Electron capture from He⁺ (n = 1) into Mn²⁴⁺ (n = 8)

An electron in ℝ³ has H = −½Δ − 25/r_A − 2/r_B in atomic units, with A and B fixed R apart. In ξ = (r_A+r_B)/R and η = (r_B−r_A)/R, the level 8kσ of MnHe²⁶⁺ has axial angular momentum m = 0, no node in ξ and 7 nodes in η, and 9lσ has one more in η (the names are those of the united atom). How close do their energies E come for 6 ≤ R ≤ 9?

Bounds are rounded outwards (lower ones down, upper ones up). Percentages and the tables' bounds on the gap come from the printed numbers.

A's n = 8 parabolic state with n₁ = 0, n₂ = 7 has E ≈ −625/128 − 2/R − 168/(25R²) − 23.65/R³, and B's n = 1 state with n₂ = 0 has E ≈ −2 − 25/R. To order 1/R these uncertified curves meet at 23/(369/128) = 7.98, and with all their terms at 7.52. Their combinations have 7 + 0 = 7 or 8 nodes in η.

With E = −2p²/R², 2r_Ar_B(H−E) is the sum of X = −∂(ξ²−1)∂ + p²(ξ²−1) − 27Rξ on ξ > 1 and Y = −∂(1−η²)∂ + p²(1−η²) − 23Rη on |η| < 1. Both levels use X's lowest eigenvalue α, with Y's eighth or ninth β. Those never coincide, so 8kσ and 9lσ can't cross. As α + β grows with p and vanishes at a level, the level is above a trial energy exactly when α + β > 0 there. On Laguerre and Legendre series, X and Y are diagonal plus a sum of squares. Dropping the squares beyond a cut gives exact floors under α and β, and zeroing the coefficients beyond it gives ceilings.
At R = 7.5 and p = 12.3, 8kσ has α ≤ −186.5 and β ≤ 186.0, so α + β ≤ −0.5, and 9lσ has α ≥ −186.6 and β ≥ 187.0, so α + β ≥ 0.4. In Y, 151.3(1−η²) − 172.5η crests at η = −0.57 with the value 200.5, 14.5 above 8kσ's β ≈ 186.0, so the electron has to tunnel from B to A.

At 7.5, cuts at N Laguerre and L Legendre terms give:
N | L | 8kσ | 9lσ | apart by at least | time
2 | 14 | [−18.3, −5.3] | [−12.7, −4.4] | overlap | 20 ms
2 | 16 | [−12.7, −5.3] | [−9.0, −4.8] | overlap | 20 ms
2 | 18 | [−7.12, −5.36] | [−5.87, −5.16] | overlap | 20 ms
3 | 20 | [−5.55, −5.39] | [−5.37, −5.31] | 0.02 | 20 ms
3 | 23 | [−5.4185, −5.4132] | [−5.3405, −5.3343] | 0.0727 | 20 ms
4 | 26 | [−5.4139, −5.4138] | [−5.3349, −5.3348] | 0.0789 | 20 ms

From 6 to 9 the two trade places. The last column has each one's probability (uncertified) of being on B's side of the crest in Y's potential.
R | 8kσ | 9lσ | gap ≤ | on B
6 | [−6.25, −6.24] | [−5.57, −5.56] | 0.69 | 0.86, 0.14
7 | [−5.64, −5.63] | [−5.43, −5.42] | 0.22 | 0.83, 0.15
7.3 | [−5.49, −5.48] | [−5.39, −5.38] | 0.11 | 0.69, 0.30
7.5 | [−5.41383, −5.41382] | [−5.33486, −5.33485] | 0.0790 | 0.36, 0.63
7.7 | [−5.37, −5.36] | [−5.27, −5.26] | 0.11 | 0.09, 0.90
8 | [−5.33, −5.32] | [−5.15, −5.14] | 0.19 | 0.01, 0.97
9 | [−5.25, −5.24] | [−4.80, −4.79] | 0.46 | <0.01, 0.99

A table says nothing between its rows, but the product RE falls as R grows, by the virial theorem. So on a stretch [x, y] the gap is at least (y × 9lσ's floor at y − x × 8kσ's ceiling at x)/y. For instance,
on [8.38, 9], (8.38×5.29 − 9×4.8)/9 ≥ 0.125;
on [8.03, 8.38], (8.03×5.32 − 8.38×5.01)/8.38 ≥ 0.0878;
on [7.83, 8.03], (7.83×5.34 − 8.03×5.14)/8.03 ≥ 0.0669;
on [7.512, 7.565], (7.512×5.41 − 7.565×5.315)/7.565 ≥ 0.0570;
on [7.459, 7.512], (7.459×5.426 − 7.512×5.332)/7.512 ≥ 0.0557;
on [7.397, 7.459], (7.397×5.448 − 7.459×5.347)/7.459 ≥ 0.0557;
on [6.42, 6.93], (6.42×5.96 − 6.93×5.44)/6.93 ≥ 0.0813;
on [6, 6.42], (6×6.24 − 6.42×5.52)/6.42 ≥ 0.311.
14 stretches prove a gap of at least 0.0500, 29 stretches (0.7 s) prove 0.0730, and 55 stretches (1.5 s) prove 0.0775. So the least gap is in [0.0775, 0.0790], which fixes it to 1.9%; its top end is 4.0% of He⁺'s n = 1 binding energy.

The slopes of the two series differ by 23/R² − 13.4/R³ − 71.0/R⁴ = 0.355 at R = 7.50. With that, Landau–Zener theory (no bound) gives even odds of capture in one passage at the radial speed π(0.0790)²/(2 ln 2 × 0.355) = 0.040.